Consistent marginals for a spin-½ chain with XXX, XZ and ZX terms

Each site n ∈ ℤ has a spin ½, with Pauli matrices Xₙ, Yₙ, Zₙ, and

H = Σₙ [−XₙXₙ₊₁Xₙ₊₂ + 0.5 (XₙZₙ₊₁ + ZₙXₙ₊₁)].

Bound the ground-state energy per site, e, by requiring a cluster's density matrix to look translation invariant.

Gaps and percentages come from the printed, rounded numbers, unless stated otherwise.

On sites 1…4, sharing each term equally among its copies gives

K = −(1/2) (X₁X₂X₃ + X₂X₃X₄) + (1/6) (X₁Z₂ + X₂Z₃ + X₃Z₄ + Z₁X₂ + Z₂X₃ + Z₃X₄),

whose translates add up to H. The lowest of the 16 levels of K is −1.18902. So e ≥ −1.1891 (bounds are verified and rounded outwards). Averaged over translations, the true state has the same reduced density matrix (marginal) on sites 1, 2, 3 and on 2, 3, 4, and minimizing ⟨K⟩ under that condition raises the bound to −1.1635. To see what matters, each row below requires one more operator to have the same mean on all its copies in the cluster. Each was picked for its gain and simplicity, from up to 13 tried at that step.

operator | copies' means in the previous optimal density matrix | e ≥ | part of the full gain so far | lost if only this row is dropped (from unrounded values)
ZₙZₙ₊₁ | −0.12, 0.56, −0.12 | −1.1724 | 65% | 3%
ZₙZₙ₊₁Xₙ₊₂ | −0.06, −0.25 | −1.1688 | 79% | 0.5%
Zₙ | −0.29, −0.27, −0.25, −0.33 | −1.1675 | 84% | 4%
XₙZₙ₊₂ | −0.245, −0.206 | −1.1667 | 88% | 12%
XₙZₙ₊₁ | −0.331, −0.319, −0.356 | −1.1658 | 91% | 8%
ZₙZₙ₊₂ | 0.205, 0.155 | −1.1645 | 96% | 4%
Xₙ | 0.913, 0.920, 0.907, 0.910 | −1.1642 | 97% | 1%

The multipliers of these conditions add terms that cancel between translates. Rounded, they give the certificate

K′ = −0.5 X₁X₂X₃ − 0.5 X₂X₃X₄ + 0.17 X₁Z₂ + 0.3 X₂Z₃ + 0.03 X₃Z₄ + 0.165 Z₁X₂ + 0.17 Z₂X₃ + 0.165 Z₃X₄ − 0.035 Z₁Z₂ + 0.005 Z₂Z₃ + 0.03 Z₃Z₄ + 0.02 Z₁Z₂X₃ − 0.02 Z₂Z₃X₄ − 0.06 Z₁ + 0.01 Z₂ + 0.09 Z₃ − 0.04 Z₄ − 0.18 X₁Z₃ + 0.18 X₂Z₄ + 0.05 Z₁Z₃ − 0.05 Z₂Z₄ + 0.075 X₁ + 0.01 X₂ − 0.025 X₃ − 0.06 X₄.

The lowest of the 16 levels of K′ is −1.1659. So e ≥ −1.1659. The last row's −1.1642 uses the multipliers before rounding, and the full −1.1635 uses all the conditions, in separate certificates.

Matrix-product states of bond dimension χ give e ≤ −1.15797 (χ = 2) and −1.158227 (χ = 4 to 32). The best product state found has −1.154267, so the correlation energy is about 0.003960. The table's three lower bounds impose no condition, equal means for the terms of H, and equal marginals. The gap from the third to −1.158227 is given relative to the correlation energy.

cluster | states | no condition | terms of H | marginals | gap | time
1, 2, 3 | 8 | −1.225 | −1.225 | −1.223 | 16× | 0.02 s
1…4 | 16 | −1.1891 | −1.179 | −1.1635 | 133% | 0.02 s
1…5 | 32 | −1.1667 | −1.1611 | −1.15852 | 7.4% | 0.03 s
1…6 | 64 | −1.1660 | −1.1597 | −1.15841 | 4.6% | 0.1 s
1…7 | 128 | −1.1658 | −1.15909 | −1.158237 | 0.25% | 4 s

Hence −1.158237 ≤ e ≤ −1.158227. The lower bound comes from the marginals on sites 1…7, by a separate certificate that is not printed. On sites 1…7, operators outside H close 99% of the gap left at −1.15909.

uncertified mean (a selection) | optimum on 4 spins | on 7 | trial state
XₙXₙ₊₁Xₙ₊₂ | 0.841 | 0.857 | 0.857
XₙZₙ₊₁ | −0.322 | −0.301 | −0.301
ZₙXₙ₊₁ | −0.322 | −0.301 | −0.301
ZₙZₙ₊₁ | 0.027 | 0.043 | 0.043
ZₙZₙ₊₁Xₙ₊₂ | 0.044 | 0.046 | 0.046
Zₙ | −0.307 | −0.300 | −0.300
XₙZₙ₊₂ | −0.259 | −0.278 | −0.278
ZₙZₙ₊₂ | 0.185 | 0.112 | 0.112

The optimum has entropy under 0.01 bits on sites 1…4 but 0.08 on 1, 2, 3, a drop that no translation-invariant state can have. On 1…7 the drop is 0.0060 bits.

With coefficient g on O = ZₙXₙ₊₁, equal marginals within sites 1…6 and freshly optimized trial states with χ ≤ 16 give:

g | e ≥ | e ≤ | product state | gap | ⟨O⟩ at the optimum | in the trial state
0.25 | −1.091007 | −1.090973 | −1.089631 | 2.5% | −0.236 | −0.236
0.5 | −1.15841 | −1.158227 | −1.154267 | 4.6% | −0.302 | −0.301
0.75 | −1.24145 | −1.24077 | −1.23190 | 7.7% | −0.361 | −0.358
1 | −1.3384 | −1.3364 | −1.3198 | 12% | −0.413 | −0.406
1.5 | −1.5683 | −1.5589 | −1.5174 | 23% | −0.503 | −0.479